Bounds on ground-state correlations in the Hubbard model on the stacked Lieb lattice at n = 1

Spin-½ electrons move on an infinite three-dimensional lattice with sites A, B and C in each cell. Each cell's bonds, with the far end's cell offset in brackets, are of three types:
  α: A–B, A–C, B–A(1,0,0), C–A(0,1,0)
  β (between layers): A–A(0,0,1)
  γ (between layers): B–B(0,0,1), C–C(0,0,1)
Coordination numbers are 6 for A, and 4 for B and C.

  H = −Σ_bonds t T_ij + Σ_sites (U/2) q_i²,

with T_ij = Σ_σ (c†_iσ c_jσ + h.c.) and q_i = n_i − 1. Here t = 1 and U = 4. There is n = 1 electron per site, and e is the ground-state energy per site. What can be proved about ⟨q(A000)²⟩ and ⟨T(B000,B001)⟩ and about other local means, in any ground state averaged over the translations and point symmetries of H? Sites are named by position, so B100 is site B of cell (1,0,0).

Bounds and proved ranges are rounded outwards (lower ends down, upper ends up). Percentages and ratios come from the printed numbers.

Averaging also over spin rotations and the particle–hole symmetry changes none of the means bounded here. The state's expectation values (moments) have the given density, and obey four more kinds of constraint. Minimizing and maximizing a mean over all symmetric moments that do so is a semidefinite program, whose dual certifies the range.

Positivity: ⟨O†O⟩ ≥ 0 for every O on one bond, and for all linear combinations of the following. Operators are taken from windows: those of radius 0 to 2, counted in bonds, around the sites A000 A001 hold 2, 12 and 30 sites. The largest supplies c_i; b_i. That of radius 1 supplies S_i; {n_i, n_i²}; c_i c_i; c†_i c_j; c_i c_j; q_i c_j; S_i c_j; c†_i c_j c_j; S_i S_j. Here a pair i, j is a bond; b_iσ = (2n_i,−σ − 1)c_iσ; S is the spin. Adjoints and all spin components are included. Positivity is also imposed for all O on the sites A000 B000 A001 B001. These involve 824 moments and give e ≥ −1.186.

Energy: a ground state lies below every trial state. Uncorrelated sites, filled at random so as to minimize just the on-site terms, have energy 0. A Hartree–Fock state in a doubled cell (local spins up to 0.34, hardly any net spin) gives e ≤ −0.903. Separate rods holding 5/7 of the bonds, in matrix-product states of bond dimension 50, give e ≤ −0.737. So the moments' energy is held below −0.903.

Stationarity: ⟨[H, O]⟩ = 0 for every number-conserving O. A search among O of low degree gave ten independent equations with no new moments, raising the bound to −1.181. Of four simple examples, the two most violated without stationarity follow. We write P_ij = c†_i↑ c†_i↓ c_j↓ c_j↑ + h.c., X_ij = Σ_σ (c†_iσ c_jσ + h.c.)(n_i,−σ − ½), Y_ij = Σ_σ (c†_iσ c_jσ + h.c.)(n_i,−σ − n_j,−σ)², S_ij = ½ c†_i σ c_j + h.c. (σ being the Pauli matrices) and R_kij = c†_k↑ c†_k↓ (c_i↓ c_j↑ + c_j↓ c_i↑) + h.c.
O = Σ_σ (n_i,−σ − ½) c†_iσ c_jσ − h.c., with i = A100, j = B100, gives after merging equivalent terms
  −1 + 2⟨q(A100)²⟩ − ⟨q(A100) q(B100)⟩ + 4⟨S(A100)·S(B100)⟩ + 2⟨P(A100,B100)⟩ + 2⟨Y(A100,B100)⟩ + 2⟨X(A100,B101)⟩ + ⟨X(A100,A200)⟩ − ⟨q(A100) T(B100,C100)⟩ + 4⟨S(A100)·S(B100,C100)⟩ + 2⟨R(A100,B100,C100)⟩ − ⟨q(A100) T(B100,A101)⟩ + 4⟨S(A100)·S(B100,A101)⟩ + 2⟨R(A100,B100,A101)⟩ − 0.5⟨q(A100) T(B000,B100)⟩ + 2⟨S(A100)·S(B000,B100)⟩ + ⟨R(A100,B000,B100)⟩ = 0.
Without stationarity, the moments found at the lowest and highest ⟨q(A000)²⟩ make it −1.92 and 1.71.
O = Σ_σ (n_i,−σ − ½) c†_iσ c_jσ − h.c., with i = A002, j = A001, gives after merging equivalent terms
  −1 + 2⟨q(A001)²⟩ − ⟨q(A001) q(A002)⟩ + 4⟨S(A001)·S(A002)⟩ + 2⟨P(A001,A002)⟩ + 2⟨Y(A001,A002)⟩ + 4⟨X(A001,B002)⟩ + ⟨X(A000,A002)⟩ − 2⟨q(A002) T(A001,B002)⟩ + 8⟨S(A002)·S(A001,B002)⟩ + 4⟨R(A002,A001,B002)⟩ − 0.5⟨q(A002) T(A001,A003)⟩ + 2⟨S(A002)·S(A001,A003)⟩ + ⟨R(A002,A001,A003)⟩ = 0.
Without stationarity, the moments found at the lowest and highest ⟨q(A000)²⟩ make it −1.72 and 1.44.

Stability: the state is a ground state of H − μN for some chemical potential μ, so ⟨O†[H − μN, O]⟩ ≥ 0. This is imposed for linear combinations of one-site operators from the window of radius 1. Particle–hole symmetry allows μ = 0, so they may add or remove particles. For Hermitian O it is the sum rule ⟨[O, [H, O]]⟩ ≥ 0:
  O = q(A000) gives 4⟨T(A000,B000)⟩ + 2⟨T(A000,A001)⟩ ≥ 0.

The table has the proved ranges as constraints are added, and then as some are weakened again.
constraints | ⟨q(A000)²⟩ | ⟨T(B000,B001)⟩ | seconds
single bonds and energy | 0.000 to 0.979 | −2.000 to 2.000 | <0.1
positivity and energy | 0.058 to 0.701 | 0.035 to 1.315 | 7
+ stationarity | 0.131 to 0.578 | 0.096 to 1.261 | 7
+ stability | 0.131 to 0.517 | 0.096 to 1.261 | 7
no energy ceiling | 0.032 to 0.519 | −0.347 to 1.322 | 7
no energy ceiling and no stability | 0.000 to 1.000 | −1.339 to 1.339 | 5
For ⟨q(A000)²⟩, stationarity narrows the range by 30%, and stability then narrows it by 14%. With no ceiling it is 1.3 times as wide, and there stability cuts 51% of the range. For ⟨T(B000,B001)⟩, stationarity narrows the range by 9.0%. With no ceiling it is 1.4 times as wide, and there stability cuts 38% of the range.

With all constraints, the proved ranges are these, beside uncertified values.
mean | bonds apart | proved range | best trial state
⟨q(A000)²⟩ | 0 | 0.131 to 0.517 | 0.318
⟨q(B000)²⟩ | 0 | 0.097 to 0.521 | 0.274
⟨T(B000,B001)⟩ | 1 | 0.096 to 1.261 | 0.689
⟨T(A000,B000)⟩ | 1 | 0.199 to 0.958 | 0.647
⟨T(A000,A001)⟩ | 1 | −0.324 to 1.201 | 0.475
⟨S(B000)·S(B001)⟩ | 1 | −0.541 to 0.179 | −0.158
⟨S(A000)·S(A001)⟩ | 1 | −0.410 to 0.195 | −0.112
⟨S(A000)·S(B000)⟩ | 1 | −0.320 to 0.124 | −0.141
⟨S(B000)·S(C000)⟩ | 2 | −0.604 to 0.250 | 0.113
⟨S(A000)·S(A002)⟩ | 2 | −0.586 to 0.250 | 0.091
⟨S(A000)·S(B001)⟩ | 2 | −0.430 to 0.193 | 0.102
⟨q(B000) q(B001)⟩ | 1 | −0.293 to 0.178 | −0.059
⟨q(A000) q(A001)⟩ | 1 | −0.278 to 0.209 | −0.028
⟨q(A000) q(B000)⟩ | 1 | −0.237 to 0.141 | −0.052
⟨P(B000,B001)⟩ | 1 | −0.157 to 0.257 | 0.059
⟨P(A000,B000)⟩ | 1 | −0.102 to 0.185 | 0.052

The sign of the spin correlation is left open for ⟨S(B000)·S(B001)⟩, ⟨S(A000)·S(A001)⟩, ⟨S(A000)·S(B000)⟩, ⟨S(B000)·S(C000)⟩, ⟨S(A000)·S(A002)⟩ and ⟨S(A000)·S(B001)⟩. The energy itself is known to 31% of the 0.903 gained over the uncorrelated sites: −1.181 ≤ e ≤ −0.903.